Five quantum particles joined as a network of 9 bonds: bounds from springs

Five distinguishable particles of mass 1, except that number 5 has mass 4, move in the one-dimensional continuum at zero total momentum. They are bonded along 12, 14, 15, 23, 24, 25, 34, 35, 45, and H = Σpᵢ²/2mᵢ + Σ_bonds v(r), with ħ = 1. Bound the ground-state energy E for v = ln r and v = r.

Bounds are rounded outwards (lower ones down, upper ones up), and the constants in their formulas in the safe direction. Percentages come from the printed numbers.

If the kinetic energy is at least Σap², with each p conjugate to its bond, then E is at least the sum of the lowest levels e(a) of ap² + v. The naive split divides each particle's 1/2m equally among its bonds. Any springs kr²/2 on the bonds give a split that wastes nothing: if their ground state has ⟨r²⟩ = (1/2)D on a bond, then a = kD²/2 and p = Σₗ⟨rₗ·r⟩pₗ/⟨r²⟩ (optimized Hall–Post). In the tables D, a and e are rounded down in turn, and sums count each bond of a row. For k = 1 the normal modes' z = ω² solve (z − 2)(z − 3)(z − 5)² = 0, and are 2, 3, 5, 5, so Σω = ΣD ≈ 7.618.
bonds | naive a | D | a
12, 14, 23, 34 | 1/6 + 1/8 = 7/24 | 0.95949 | 0.46031
15, 35 | 1/6 + 1/32 = 19/96 | 0.75403 | 0.28428
24 | 1/8 + 1/8 = 1/4 | 0.89442 | 0.39999
25, 45 | 1/8 + 1/32 = 5/32 | 0.68896 | 0.23733

For v = ln r, scaling gives e(a) ≥ −0.529838 + (ln a)/2. The best springs obey k ∝ 1/D, solved by iteration (0.04 s) and rounded.
bond | naive e | e at k = 1 | tuned k | D | a | e
12 (×4) | −1.1460 | −0.9178 | 0.67 | 1.1166 | 0.4176 | −0.9665
15 (×2) | −1.3398 | −1.1588 | 0.89 | 0.8364 | 0.3113 | −1.1134
24 | −1.2230 | −0.9880 | 0.73 | 1.0259 | 0.3841 | −1.0083
25 (×2) | −1.4580 | −1.2490 | 1 | 0.7452 | 0.2776 | −1.1707
Summing over bonds gives E ≥ −11.4026 (naive), −9.4748 (k = 1) and −9.4425 (tuned k). Parabolas α + 7.17 kr²/2 that touch v lie above it, so envelope theory gives Σα + (1/2)Σω ≤ −12.2897 + 3.3606 × √7.17, and E ≤ −3.2910. A Gaussian with variances sD has ⟨H⟩ ≤ 0.84014/s + 4.5 ln s − 5.9557, so E ≤ −9.0078 at s = 0.187. Write it as exp(−ρ²/4s). Any function of this hyperradius ρ sees at most −0.84014∇² + 9 ln ρ − 10.977 in 4 dimensions, the operator that reproduces those terms, so E ≤ −9.1726. A sum of 50 Gaussians reaches −9.2444 (7.6 s).
Thus −9.4425 ≤ E ≤ −9.2444. Relative to ⟨T⟩ = 4.5, the three splits fall short by 48%, 5.1% and 4.4%, and the envelope misses by 132%. Tuning the springs closes 14% of the gap left at k = 1.

For v = r, scaling gives e(a) ≥ 1.01879 a^(1/3). The best springs obey k ∝ 1/√D, solved by iteration (0.03 s) and rounded.
bond | naive e | e at k = 1 | tuned k | D | a | e
12 (×4) | 0.6756 | 0.78662 | 0.83 | 1.03040 | 0.44061 | 0.77523
15 (×2) | 0.5937 | 0.66988 | 0.95 | 0.79069 | 0.29696 | 0.67970
24 | 0.6417 | 0.75064 | 0.87 | 0.95346 | 0.39545 | 0.74779
25 (×2) | 0.5487 | 0.63076 | 1 | 0.71459 | 0.25531 | 0.64630
Summing over bonds gives E ≥ 5.6289 (naive), 6.49840 (k = 1) and 6.50071 (tuned k). Parabolas α + 1.99 kr²/2 that touch v lie above it, so envelope theory gives Σα + (1/2)Σω ≤ 2.5312 + 3.5910 × √1.99, and E ≤ 7.5970. A Gaussian with variances sD has ⟨H⟩ ≤ 0.89775/s + 6.7868 √s, so E ≤ 6.5353 at s = 0.412. Functions of its hyperradius see at most −0.89775∇² + 3.6101 ρ in 4 dimensions, so E ≤ 6.5203. A sum of 50 Gaussians reaches 6.5160 (7.8 s).
Thus 6.50071 ≤ E ≤ 6.5160. Relative to the best upper bound, the three splits fall short by 14%, 0.27% and 0.23%, and the envelope misses by 17%. Tuning the springs closes 13% of the gap left at k = 1.